Certified correlations of the spin-½ XXZ chain with a field along z and a field along x

Each site n ∈ ℤ has a spin Sₙ of length ½ (ħ = 1), and

H = Σₙ [SˣₙSˣₙ₊₁ + SʸₙSʸₙ₊₁ + 2 SᶻₙSᶻₙ₊₁ − 0.25 Sᶻₙ − Sˣₙ].

Bound the mean of O = SˣₙSˣₙ₊₁ + SʸₙSʸₙ₊₁, averaged over n, in every ground state, and then other correlations.

Bounds are rounded outwards (lower ones down, upper ones up). Widths come from the printed bounds.

The spectrum of O runs from −0.5 to 0.5. A matrix-product state of bond dimension χ = 48 has energy at most U = −0.6735 per site. A ground state of H is a trial state for H + tΣₙO, so if that operator's energy is at least L(t), then t⟨O⟩ ≥ L(t) − U.

For t = 2, that operator is the sum of the translates of

K = 1.5 (Sˣ₁Sˣ₂ + Sʸ₁Sʸ₂) + 1.5 (Sˣ₂Sˣ₃ + Sʸ₂Sʸ₃) + Sᶻ₁Sᶻ₂ + Sᶻ₂Sᶻ₃ − 0.04 Sᶻ₁ − 0.17 Sᶻ₂ − 0.04 Sᶻ₃ − 0.18 Sˣ₁ − 0.64 Sˣ₂ − 0.18 Sˣ₃.

The lowest of the 8 levels of K is −1.37101. So ⟨O⟩ ≥ (−1.372 + 0.6735)/2 ≥ −0.350.

For t = −0.5, take

K = 0.25 (Sˣ₁Sˣ₂ + Sʸ₁Sʸ₂) + 0.25 (Sˣ₂Sˣ₃ + Sʸ₂Sʸ₃) + Sᶻ₁Sᶻ₂ + Sᶻ₂Sᶻ₃ − 0.06 Sᶻ₁ − 0.13 Sᶻ₂ − 0.06 Sᶻ₃ − 0.2 Sˣ₁ − 0.6 Sˣ₂ − 0.2 Sˣ₃.

The lowest of the 8 levels of K is −0.6628. So ⟨O⟩ ≤ (−0.663 + 0.6735)/(−0.5) ≤ −0.021.

Averaged over translations, any state's density matrix on S₁…S₆ has equal marginals on its first and last five spins. Minimizing the energy over all such matrices, at round values of t picked with hindsight from the optimization below, gives:

t | L(t) | ⟨O⟩
−1 | −0.647 | ≤ −0.026
−0.5 | −0.619 | ≤ −0.109
−0.2 | −0.6539 | ≤ −0.098
0.2 | −0.7320 | ≥ −0.293
0.5 | −0.810 | ≥ −0.273
1 | −0.950 | ≥ −0.277

With t optimized for each side, and shown rounded, the interval closes as follows. Each row rests on separate certificates, which are not printed. At infinite t, H drops out, which leaves a bound on O alone, such as an end of its spectrum. Widths are fractions of the operator's spectral range.

cluster | L(0) | best t (lower, upper) | ⟨O⟩ | width | time
S₁S₂ | −1.00001 | ∞, −0.773 | −0.5 to −0.077 | 42% | 0.03 s
S₁S₂S₃ | −0.766 | 3.2, −0.77 | −0.345 to −0.077 | 27% | 0.03 s
S₁…S₄ | −0.708 | 0.98, −0.4208 | −0.327 to −0.097 | 23% | 0.05 s
S₁…S₅ | −0.708 | 1.3, −0.44 | −0.294 to −0.112 | 18% | 0.08 s
S₁…S₆ | −0.689 | 0.50, −0.386 | −0.272 to −0.114 | 16% | 0.3 s

Without any U, S₁…S₆ allows −0.334 to 0.334; with U = −0.584 (χ = 1), −0.331 to 0.039; with U = −0.6697 (χ = 2), −0.278 to −0.104.

The same method bounds other means. The last two columns, from the density matrix that gives L(0) and from the trial state, are uncertified.

operator | spectral range | proved on S₁…S₆ | width | at L(0) | trial state
SˣₙSˣₙ₊₁ + SʸₙSʸₙ₊₁ | 1 | −0.272 to −0.114 | 16% | −0.198 | −0.179
SᶻₙSᶻₙ₊₁ | 0.5 | −0.214 to −0.149 | 13% | −0.184 | −0.189
Sᶻₙ | 1 | −0.027 to 0.057 | 8.4% | 0.012 | 0.012
Sˣₙ | 1 | 0.050 to 0.178 | 13% | 0.119 | 0.113
SˣₙSˣₙ₊₁ | 0.5 | −0.134 to −0.038 | 19% | −0.085 | −0.079
SʸₙSʸₙ₊₁ | 0.5 | −0.150 to −0.071 | 16% | −0.113 | −0.100
SˣₙSˣₙ₊₂ | 0.5 | −0.015 to 0.055 | 14% | 0.012 | 0.020
SᶻₙSᶻₙ₊₂ | 0.5 | 0.082 to 0.196 | 23% | 0.145 | 0.154
SʸₙSʸₙ₊₂ | 0.5 | −0.003 to 0.095 | 20% | 0.046 | 0.030

The signs of ⟨Sᶻₙ⟩, ⟨SˣₙSˣₙ₊₂⟩ and ⟨SʸₙSʸₙ₊₂⟩ stay open.